Grand potential of free fermions on a two-dimensional net with coordination 2 and 5 at T = 1

The infinite net has sites A, B and C in each cell (r₁,r₂). The bonds are A–A(0,1), A–B, A–C, A–C(−1,0), B–C, C–C(0,1) and their translates, where a bare letter means cell 0. Spinless fermions hop with the one-particle matrix h, whose elements are −1 on every bond, at zero chemical potential. With Boltzmann's constant 1, bound W = −T ln 2 − Ω, where Ω is the grand potential per site.

Bounds are rounded outwards (lower ones down, upper ones up), and the gaps between them come from the printed numbers.

Over h's eigenvalues ε, Ω = ⟨ε⟩/2 − T⟨ln 2cosh(ε/2T)⟩. So W is the mean of g(x) = ln cosh((1/2)√x) over the spectrum of x = h². As a sum of T ln(1 + x/ν²) over Matsubara frequencies ν, g has derivatives of alternating sign. The absolute entries of h map the site weights (2, 1, 2) to (9, 4, 9), at most 9/2 times as much, so x ≤ 81/4.

Summing the squares in a row of hᵏ gives the diagonal of h²ᵏ.
At A and C, h²: 5×1² = 5; h⁴: 5² + 4×2² + 9×1² = 50; h⁶: 4×11² + 6² + 8×3² + 7×2² + 10×1² = 630; h⁸: 50² + 4×30² + 4×19² + 4×13² + 12² + 6×6² + 9×4² + 14×3² + 2×2² + 8×1² = 8866.
At B, h²: 2×1² = 2; h⁴: 2² + 8×1² = 12; h⁶: 2×6² + 11×2² + 10×1² = 126; h⁸: 6×13² + 3×12² + 2×4² + 16×3² + 10×2² + 6×1² = 1668.

For k = 0, 1, …, the moments mₖ = ⟨xᵏ⟩ begin 1, 4, 112/3, 462, 19400/3, 97194, 4598194/3, 75101584/3. The means of (81/4 − x)xᵏ begin 65/4, 131/3, 294, 17333/6, 33756, 2612683/6.

A Gauss, Radau or Lobatto rule replaces the spectrum by a few weighted nodes with the same moments up to order K, fixing none, one or both ends of x's range as nodes. The others are the roots of a polynomial that is orthogonal under the weight which vanishes at those ends. The rule integrates a Hermite interpolant of g, whose remainder has one sign, so rules with a node at 0 give lower bounds and the others upper bounds.
K = 1: Lobatto gives (65/81) g(0) + (16/81) g(81/4), so W ≥ 0.309.
   Gauss gives g(4), so W ≤ 0.434.
K = 2: Radau gives (4/7) g(0) + (3/7) g(28/3), so W ≥ 0.377.
   Radau gives 0.92525 g(524/195) + 0.074750 g(81/4) ≈ 0.2812 + 0.1172, so W ≤ 0.399.
K = 3: Lobatto gives 0.4822 g(0) + 0.47981 g(882/131) + 0.03800 g(81/4) ≈ 0 + 0.32447 + 0.05958, so W ≥ 0.3840.
   Gauss, from the roots of 96x² − 1407x + 2044, gives 0.792302 g(1.63517) + 0.2076980 g(13.02108) ≈ 0.151981 + 0.236323, so W ≤ 0.3884.
K = 4: Radau, from the roots of 1022x² − 19392x + 62951, gives 0.3739 g(0) + 0.49501925 g(4.1569338) + 0.13107617 g(14.817626) ≈ 0 + 0.2220931 + 0.1641868, so W ≥ 0.38627.
   Radau, from the roots of 206692x² − 2455599x + 2859100, gives 0.730214 g(1.30842) + 0.2499068 g(10.57206) + 0.019879 g(81/4) ≈ 0.113434 + 0.242553 + 0.031168, so W ≤ 0.38716.
K = 5: Lobatto, from the roots of 285910x² − 4497804x + 11368123, gives 0.3144 g(0) + 0.501218 g(3.16373) + 0.171651 g(12.5678) + 0.0126914 g(81/4) ≈ 0 + 0.176542 + 0.190166 + 0.019899, so W ≥ 0.38660.
   Gauss, from the roots of 70613x³ − 1764528x² + 10573649x − 9042090, gives 0.655401 g(1.02248) + 0.265596 g(7.69834) + 0.079003 g(16.268) ≈ 0.080424 + 0.200433 + 0.105950, so W ≤ 0.38681.

Gaps are relative to the last row's midpoint, W ≈ 0.387, and K = 9 is skipped.
K | W ≥ | W ≤ | gap/W
6 | 0.386701 | 0.386748 | 0.012%
7 | 0.386718 | 0.386729 | 0.0028%
8 | 0.3867227 | 0.3867254 | 0.00070%
10 | 0.38672388 | 0.38672404 | 4.1×10⁻⁵%
These rules and 20 exact moments took 0.1 s. The high-temperature series begins 1/2 − 7/36 + 77/480 − 8245/48384 ≈ 0.2956. At K = 8, knowing only x ≤ 81/2 gives W ≤ 0.3867271, and having no ceiling W ≤ 0.3867290, which multiply the gap by 1.6 and 2.3.

The derivatives of ½√x tanh(√x/2T) and of √x alternate too. At K = 10, the first gives the energy −0.6329403 ≤ ⟨H − μN⟩ ≤ −0.6329382 per site, hence for the entropy s = (⟨H − μN⟩ − Ω)/T, 0.4469307 ≤ s ≤ 0.4469331. The second gives −0.846 ≤ Ω ≤ −0.822 at T = 0.